Weighted clusters for the spin-1 bilinear-biquadratic model on the rectangular lattice, J = (1, 0.4), b = −1

Spins 1 sit on the infinite rectangular lattice (a square lattice of coupled chains). Its 2D cell has one site (A), and A(1,0) is A shifted by (1,0) cells. Each cell's two bonds form two symmetry classes:
class 1, J₁ = 1: A–A(1,0) (making chains)
class 2, J₂ = 0.4: A–A(0,1) (making chains)
H = Σ J [Sᵢ·Sⱼ + b (Sᵢ·Sⱼ)²] counts each bond once, with b = −1 and ħ = 1. Bound the ground-state energy per site, e.

Bounds are rounded outwards (lower ones down, upper ones up). Unless stated otherwise, gaps and percentages come from the printed numbers.

Let c₁, c₂ be the means of ⟨S·S⟩ over each class and q₁, q₂ those of ⟨(S·S)²⟩ over each class. Then e = c₁ + 0.4 c₂ − q₁ − 0.4 q₂. One bond has S·S = −2, −1, 1 at total spin 0, 1, 2, with levels −6, −2, 0 in class 1; −2.4, −0.8, 0 in class 2. Term by term, e ≥ −6 − 2.4 = −8.4000.

Any state bounds e from above. These repeat a unit along the given cell vectors, perhaps with commuting or disjoint gates on top, so that interval arithmetic can evaluate them on the infinite lattice.
optimized unit | repeated by | e ≤
two unentangled spins | (1,1) (1,−1) | −4.2 + 10⁻⁶
one 10-site cluster | (3,−1) (1,3) | −4.7620
two 7-site clusters joined by three 3-site gates | (4,−2) (1,3) | −4.8236

For Anderson's cluster bound, spread one cell's total couplings, 1 for c₁, 0.4 for c₂, −1 for q₁ and −0.4 for q₂, over the matching terms in a cluster, to make an operator W. Averaged over its symmetry copies, ⟨W⟩ = e in the ground state, so e ≥ λ for its lowest eigenvalue λ. The weights can be tuned, and other terms added with weights that cancel over equivalent places, since neither changes that average. These are six of 29 clusters tried with tuned weights, each the best trade-off of bound and simplicity in its size range, except V, picked as a weaker contrast:
I, a class-2 bond with two of its six neighbours: A, A(0,1), A(−1,0), A(1,0)
II, A with its four neighbours: A, A(0,1), A(0,−1), A(1,0), A(−1,0)
III, A with its four neighbours and two further sites: A, A(0,1), A(0,−1), A(1,0), A(−1,0), A(2,0), A(−2,0)
IV, a class-1 bond with its six neighbours: A, A(1,0), A(−1,0), A(2,0), A(0,1), A(0,−1), A(1,1), A(1,−1)
V, a class-2 bond with two of its six neighbours and four further sites: A, A(0,1), A(0,−1), A(0,2), A(1,−1), A(−1,−1), A(1,2), A(−1,2)
VI, a class-1 bond with its six neighbours and two further sites: A, A(1,0), A(−1,0), A(2,0), A(−2,0), A(3,0), A(0,1), A(0,−1), A(1,1), A(1,−1)

The table has certified lower bounds on e, with the number of free weights in brackets. The gap is from a row's best bound to the best trial state's energy, relative to 2.9569, that state's depth below the infinite-temperature energy −28/15.
cluster | sites | bonds by class | equal weights | tuned weights | added pair terms | added four-site terms | gap | seconds
I | 4 | 2+1 | −5.4248 | none free | none free | none free | 20% | <0.1
II | 5 | 2+2 | −5.3052 | none free | none free | none free | 16% | <0.1
III | 7 | 4+2 | −5.7061 | −5.2136 (2) | −5.2130 (4) | none free | 13% | 0.4
IV | 8 | 5+4 | −5.8514 | −5.2360 (4) | −5.2114 (6) | −5.2113 (9) | 13% | 0.9
V | 8 | 4+3 | −5.6424 | −5.4235 (2) | −5.3904 (4) | none free | 19% | 0.5
VI | 10 | 7+4 | −5.6895 | −5.1446 (6) | −5.1246 (14) | not run | 10% | 15
On VI, tuned weights close 63% of the gap from −5.6895 and added pair terms 2.3%. The 7 sites of III beat the 8 of V by 0.1774.

Number the sites of VI from 1 to 10. Each row's terms share its weight evenly.
for | terms | equal weight | mean in a ground state of that W | tuned weight
c₁ | 1–2 | 1/7 | −1.435 | 0.5
c₁ | 1–3, 2–4 | 2/7 | −0.681 | 0.6
c₁ | 3–5, 4–6 | 2/7 | −1.885 | 0
c₁ | 7–9, 8–10 | 2/7 | −1.773 | −0.1
c₂ | 1–7, 1–8, 2–9, 2–10 | 0.4 | −0.890 | 0.4
q₁ | 1–2 | −1/7 | 2.872 | −0.3
q₁ | 1–3, 2–4 | −2/7 | 1.929 | −0.4
q₁ | 3–5, 4–6 | −2/7 | 3.734 | −0.2
q₁ | 7–9, 8–10 | −2/7 | 3.503 | −0.1
q₂ | 1–7, 1–8, 2–9, 2–10 | −0.4 | 2.149 | −0.4
Equal weights let q₁ be 1.929 on 1–3 but 3.734 on the equivalent 3–5. Tuning gives these two terms the weights −0.20 and −0.10, and both means become 2.615 in a mixture of the tuned W's lowest states. For total Sᶻ = 0, 1, 2, 3, 4, W's lowest levels are −5.1464, −5.1119, −5.0694, −4.9999, −4.9399, and no other sector goes below the least of them. With these rounded weights, interval Cholesky factorization proves W ≥ −5.1465, so e ≥ −5.1465. The table's −5.1446 comes from a separate certificate, with the weights tuned to seven decimals.

That optimum still tells apart operators that the lattice makes equivalent. Added terms equalize the sets (a) and (b) in turn, each the best of up to four tried, using two of the eight further free weights.
set | added terms | mean just before its turn | weight
(a) | S·S on 3–9, 3–10, 4–7, 4–8 | −0.920 | 0.16
(a) | S·S on 5–7, 5–8, 6–9, 6–10 | −1.155 | −0.16
(b) | S·S on 1–4, 2–3 | 0.828 | 0.22
(b) | S·S on 1–5, 2–6 | 0.799 | −0.22
The ten earlier weights are now 0.59, 0.56, −0.01, −0.14, 0.4, −0.28, −0.45, −0.17, −0.1, −0.4. With this rounding, W ≥ −5.1262, so e ≥ −5.1262, a gain of 0.0203. With unrounded weights, the two steps bring 83% and 17% of the gain. The table's −5.1246 comes from a separate certificate, with all 14 free weights tuned to seven decimals.

The best lower bound is the table's entry for VI with added pair terms, whose certificate isn't printed. So −5.1246 ≤ e ≤ −4.8236, which is 0.6236 to 0.9246 below the unentangled state's −4.2. Diagonalizing 12 sites with periods (4,0) (1,3) gives an uncertified −5.1193.
uncertified mean | optimum of cluster VI | best trial state | difference × coefficient in e
c₁ | −1.2985 | −1.2865 | 0.0120
c₂ | −0.9778 | −0.6872 | 0.1162
q₁ | 2.5928 | 2.5595 | 0.0333
q₂ | 2.1052 | 1.7571 | 0.1392
The last column adds up to 0.3007, which differs from cluster VI's gap of 0.3010 owing to rounding.

Retuning cluster III, without added terms, at other values of b gives these bounds, beside its uncertified means:
b | e ≥ | c₁ | c₂ | q₁ | q₂
−1.75 | −7.8623 | −1.30 | −0.86 | 2.73 | 2.07
−1.5 | −6.9753 | −1.31 | −0.88 | 2.71 | 2.07
−1.25 | −6.0920 | −1.32 | −0.91 | 2.69 | 2.08
−0.75 | −4.3417 | −1.35 | −0.97 | 2.64 | 2.09
−0.5 | −3.4786 | −1.36 | −1.01 | 2.59 | 2.09
0 | −1.7958 | −1.37 | −1.07 | 2.45 | 2.07
Used as a trial state at another b, the original ground state has energy e + (q₁ + 0.4 q₂)(b + 1), which can't be below that row's bound. Since e ≤ −4.8236, b = 0 gives q₁ + 0.4 q₂ ≥ (−1.7958 + 4.8236)/1 ≥ 3.027 and b = −1.75 gives q₁ + 0.4 q₂ ≤ (−7.8623 + 4.8236)/(−0.75) ≤ 4.052.